Zero-energy scattering off a soft barrier

(a) In three dimensions H = −∇² + V (ħ²/2m = 1), with V = 2 + 4r² for r < 1 and V = 0 beyond. The regular zero-energy solution with ℓ = 1 has the radial part r(1 − a/r³) outside. Enclose a.
(b) As in (a), with V = 2 + 4r³ in place of 2 + 4r².

Bounds are rounded outwards (lower ones down, upper ones up). Gaps and percentages come from the rounded numbers as printed.

(a) Write that part as rf. Then f + Kf = 1, where K takes each rⁿ in Vf to ((n + 5)/3 − rⁿ⁺²)/((n + 2)(n + 5)). K is positive for the product (f, g) = (1/3)∫Vfg r⁴dr, and a = (1, (1 + K)⁻¹1). The Born terms are mₖ = (1, Kᵏ1).

m₀ = (1, 1) = 2/15 + 4/21 = 34/105. As K ≥ 0, a ≤ 34/105 < 0.32381.

K1 = 2/3 − r²/5 − r⁴/7, so m₁ = (1, K1) = 4/45 + 34/315 − 38/945 − 4/231 = 1448/10395. Schwinger's a ≥ 2(1, g) − (g, (1 + K)g) with constant g gives a ≥ m₀²/(m₀ + m₁) = (34/105)²/(4814/10395) = 19074/84245 > 0.22641.

m₂ = (K1, K1) = 8/135 + 8/135 − 718/14175 − 256/17325 + 22/3185 + 4/2205 = 877048/14189175. The same step on m₀ − a = (1, K(1 + K)⁻¹1) gives a ≤ m₀ − m₁²/(m₁ + m₂) = 34/105 − (1448/10395)²/(2853568/14189175) < 0.22733.

So 0.22641 ≤ a ≤ 0.22733, a gap of 0.40% of a itself. Numerically (uncertified) a ≈ 0.227262. On the same scale the lower bound misses it by 0.37%, and the upper bounds 0.32381 and 0.22733 by 42% and 0.030%. The partial sums of the Born series Σ(−1)ᵏmₖ are 0.324, 0.185 and 0.246.

(b) m₀ = (1, 1) = 2/15 + 1/6 = 3/10. As K ≥ 0, a ≤ 3/10 = 0.3.

K1 = 3/5 − r²/5 − r⁵/10, so m₁ = (1, K1) = 2/25 − 2/105 + 1/10 − 1/30 − 2/195 = 267/2275. Schwinger's a ≥ 2(1, g) − (g, (1 + K)g) with constant g gives a ≥ m₀²/(m₀ + m₁) = (3/10)²/(1899/4550) = 91/422 > 0.215639.

m₂ = (K1, K1) = 6/125 − 4/175 + 3/50 + 2/675 − 1/25 + 1/150 − 4/325 + 1/250 + 1/1350 = 14498/307125. The same step on m₀ − a = (1, K(1 + K)⁻¹1) gives a ≤ m₀ − m₁²/(m₁ + m₂) = 3/10 − (267/2275)²/(50543/307125) < 0.216303.

So 0.215639 ≤ a ≤ 0.216303, a gap of 0.31% of a itself. Numerically (uncertified) a ≈ 0.2162620. On the same scale the lower bound misses it by 0.29%, and the upper bounds 0.300000 and 0.216303 by 39% and 0.019%. The partial sums of the Born series Σ(−1)ᵏmₖ are 0.300, 0.183 and 0.230.